A sum of squares for spinless fermions on a tree of five sites

The c are fermion operators, and n = c†c. There are N particles. Enclose the lowest eigenvalue E₀ of
  H = 2n₁n₂ + 2n₂n₃ + 2n₂n₄ + 2n₄n₅ − (c†₁c₂ + c†₂c₃ + c†₂c₄ + 2c†₄c₅ + h.c.); N = 3

Bounds are rounded outwards (lower ones down, upper ones up). Unless stated otherwise, percentages come from the rounded numbers as printed.

The aim is to write the energy as a constant plus squares A†A, whose means cannot be negative. H is unchanged by complex conjugation and the site permutation (1 3). Average the ground state over the group that these generate, and write ≃ between operators that then have equal means. Then H ≃ −4c†₁c₂ − 2c†₂c₄ − 4c†₄c₅ + 4n₁n₂ + 2n₂n₄ + 2n₄n₅. Take
  A₁ = c†₂ + 6c†₄ + 6c†₅ − 2n₂c†₄ − n₄c†₂
    A₁†A₁ = 73 − 21n₂ − 37n₄ − 36n₅ + 21n₂n₄ − (6c†₂c₅ + 36c†₄c₅ − 12n₂c†₄c₅ − 6n₄c†₂c₅ + h.c.) ≃ 73 − 21n₂ − 37n₄ − 36n₅ − 12c†₂c₅ − 72c†₄c₅ + 21n₂n₄ + 24n₂c†₄c₅ + 12n₄c†₂c₅
  A₂ = 6c†₁ + 9c†₂ + c†₄ + 7n₂c†₃ + 3n₂c†₄ − 4n₃c†₂
    A₂†A₂ = 118 − 36n₁ − 17n₂ − 56n₃ − n₄ + 7n₂n₃ − 15n₂n₄ − (54c†₁c₂ + 6c†₁c₄ + 35c†₂c₃ + 36c†₂c₄ + 42n₂c†₁c₃ + 18n₂c†₁c₄ + 28n₂c†₃c₄ − 24n₃c†₁c₂ − 16n₃c†₂c₄ + h.c.) ≃ 118 − 92n₁ − 17n₂ − n₄ − 178c†₁c₂ − 12c†₁c₄ − 72c†₂c₄ + 7n₁n₂ − 15n₂n₄ + 48n₁c†₂c₃ + 32n₁c†₂c₄ − 84n₂c†₁c₃ − 92n₂c†₁c₄
  A₃ = 3c†₂c₁ + 2c†₂c₄ − 8n₂n₃
    A₃†A₃ = 9n₁ + 4n₄ − 9n₁n₂ + 64n₂n₃ − 4n₂n₄ + (6c†₁c₄ − 6n₂c†₁c₄ − 24n₃c†₁c₂ − 16n₃c†₂c₄ + h.c.) ≃ 9n₁ + 4n₄ + 12c†₁c₄ + 55n₁n₂ − 4n₂n₄ − 48n₁c†₂c₃ − 32n₁c†₂c₄ − 12n₂c†₁c₄
  A₄ = 3n₄ − 2c†₄c₂ − 3c†₄c₅ + 4n₂n₄
    A₄†A₄ = 4n₂ + 9n₄ + 9n₅ + 36n₂n₄ − 9n₄n₅ − (6c†₂c₄ − 6c†₂c₅ + 9c†₄c₅ + 12n₂c†₄c₅ + 6n₄c†₂c₅ + h.c.) ≃ 4n₂ + 9n₄ + 9n₅ − 12c†₂c₄ + 12c†₂c₅ − 18c†₄c₅ + 36n₂n₄ − 9n₄n₅ − 24n₂c†₄c₅ − 12n₄c†₂c₅
  A₅ = 6c₂c₁ − 7c₃c₂ − 4c₄c₂ (a D condition, as squares of pairs cc are called)
    A₅†A₅ = 36n₁n₂ + 49n₂n₃ + 16n₂n₄ + (42n₂c†₁c₃ + 24n₂c†₁c₄ + 28n₂c†₃c₄ + h.c.) ≃ 85n₁n₂ + 16n₂n₄ + 84n₂c†₁c₃ + 104n₂c†₁c₄
  (Σn − 3) ≃ −3 + 2n₁ + n₂ + n₄ + n₅, whose mean is 0
Let W = 3A₁†A₁ + 2A₂†A₂ + 2A₃†A₃ + 3A₄†A₄ + 2A₅†A₅ + 83(Σn − 3), and compare it with the energy term by term:
operator | coefficient in W | in 90H
c†₁c₂ | 2·(−178) = −356 | −360
c†₂c₄ | 2·(−72) + 3·(−12) = −180 | −180
c†₄c₅ | 3·(−72) + 3·(−18) = −270 | −360
n₁n₂ | 2·7 + 2·55 + 2·85 = 294 | 360
n₂n₄ | 3·21 + 2·(−15) + 2·(−4) + 3·36 + 2·16 = 165 | 180
n₄n₅ | 3·(−9) = −27 | 180
n₄ | 3·(−37) + 2·(−1) + 2·4 + 3·9 + 83 = 5 | 0
n₂ | 3·(−21) + 2·(−17) + 3·4 + 83 = −2 | 0
n₅ | 3·(−36) + 3·9 + 83 = 2 | 0
c†₂c₅ | 3·(−12) + 3·12 = 0 | 0
n₄c†₂c₅ | 3·12 + 3·(−12) = 0 | 0
n₂c†₄c₅ | 3·24 + 3·(−24) = 0 | 0
n₁ | 2·(−92) + 2·9 + 83·2 = 0 | 0
c†₁c₄ | 2·(−12) + 2·12 = 0 | 0
n₁c†₂c₃ | 2·48 + 2·(−48) = 0 | 0
n₂c†₁c₃ | 2·(−84) + 2·84 = 0 | 0
n₂c†₁c₄ | 2·(−92) + 2·(−12) + 2·104 = 0 | 0
n₁c†₂c₄ | 2·32 + 2·(−32) = 0 | 0
1 | 3·73 + 2·118 + 83·(−3) = 206 | 0
So 90H ≃ W − 206 + 2n₂ − 5n₄ − 2n₅ − 4c†₁c₂ − 90c†₄c₅ + 66n₁n₂ + 15n₂n₄ + 207n₄n₅. As ⟨W⟩ ≥ 0 and products of n's have means in [0, 1] and the other terms in [−½, ½], E₀ ≥ (−206 − 5 − 2 − 2 − 45)/90 = −26/9 ≥ −2.8889.

For an upper bound, take the state (unnormalized; a ket lists its sites' occupations, and its own creation operators stand in the order of those sites):
  |11100⟩ − 2|11010⟩ − 2|11001⟩ − 7|10110⟩ − 7|10101⟩ − |10011⟩ − 2|01110⟩ − 2|01101⟩ + |00111⟩ on sites 1, 2, 3, 4 and 5, with ⟨c†₁c₂⟩ = ⟨c†₂c₃⟩ = 28/117, ⟨c†₂c₄⟩ = 11/117, ⟨c†₄c₅⟩ = 19/39, ⟨n₁n₂⟩ = ⟨n₂n₃⟩ = 1/13, ⟨n₂n₄⟩ = 8/117, ⟨n₄n₅⟩ = 2/117
This gives −4·(28/117) − 2·(11/117) − 4·(19/39) = −362/117 from the hopping and 4·(1/13) + 2·(8/117) + 2·(2/117) = 56/117 from the interaction. So ⟨H⟩ = −34/13 ≤ −2.6153.

Hence −2.8889 ≤ E₀ ≤ −2.6153, a gap of 8.8% of the energy that the trial state gains by hopping (3.094). Numerically (uncertified) E₀ ≈ −2.6642, so the lower bound has 82% of the slack. Of the unrounded lower bound's slack in the ground state, in shares rounded to add up, the squares in turn hold 3%, 14%, 8%, 10%, 1%, and the leftover terms 64%.